A Delsarte–Yudin test of 2 mutually unbiased real bases in dimension 16 as a ground state of 1/(r² + 1) on ℝP¹⁵

N = 32 undirected axes in ℝ¹⁶ act as classical particles. Two at an angle θ have the distance r = sin θ. The energy E sums 1/(r² + 1) over all 496 pairs, and E₀ is its minimum. The candidate is 2 of the 9 mutually unbiased bases that are known to exist here.

Bounds are rounded outwards (lower ones down, upper ones up). Unlike other decimals, differences from a bound (also as percentages) use its printed value.

A vector is orthogonal to the 15 others of its basis, and has squared overlap 1/16 with the 16 in other bases.

With t = cos²θ, a pair has f(t) = 1/(2 − t). The zonal polynomials of ℝP¹⁵ are P₁ = (16t − 1)/15, P₂ = (120t² − 36t + 1)/85, P₃ = (704t³ − 440t² + 60t − 1)/323, … Decimals are calculated from unrounded values, and then rounded.
t | partners n | f | P₁ | P₂ | P₃
0 | 15 | 1/2 | −1/15 | 1/85 | −1/323
1/16 | 16 | 16/31 | 0 | −5/544 | 77/20672
So E/N = ½ Σ n f = 977/124. The candidate's structure factors S_k = 1 + Σ n P_k are S₁ = 0, S₂ = 35/34, S₃ = 77/76, so it's a 1-design. Any configuration's S_k are sums of squares, and for h = Σ c_k P_k,
2E/N = 32c₀ − h(1) + Σ n (f − h) + Σ_(k≥1) c_k S_k.
A bound needs h ≤ f and c₁, c₂, … ≥ 0.

Interpolating f at its own 0, 1/16, 1/16 gives Newton coefficients 1/2, 8/31, 128/961, and h = 2981/5766 + (261/961) P₁ + (272/2883) P₂. It proves E₀/N ≥ 7.83047, and misses the candidate by (c₂S₂)/2 ≈ 0.0486.

With S₁ = 0 the 31 partners have the mean t = 1/31, so Jensen's inequality suggests a tangent there. At t = 1/31, f = 31/61 and f′ = 961/3721, so the tangent is h = 30721/59536 + (14415/59536) P₁. The slack f − h = (961/3721)(t − 1/31)²/(2 − t) is nonnegative on [0, 1). Hence E₀/N ≥ (32c₀ − h(1))/2 = (32 × 30721/59536 − 2821/3721)/2, and
7.87704 ≤ E₀/N ≤ 7.87904.

These bounds differ by 0.00200, which is 1.5% of the 0.136 saved over random positions. Of the slack, 50.8% comes from t = 0 and 49.2% from t = 1/16. The candidate is not a ground state: numerical descent reaches a verified E/N ≤ 7.87729, which is below the candidate's E/N by 0.00174, or 87% of the gap. So 7.87704 ≤ E₀/N ≤ 7.87729.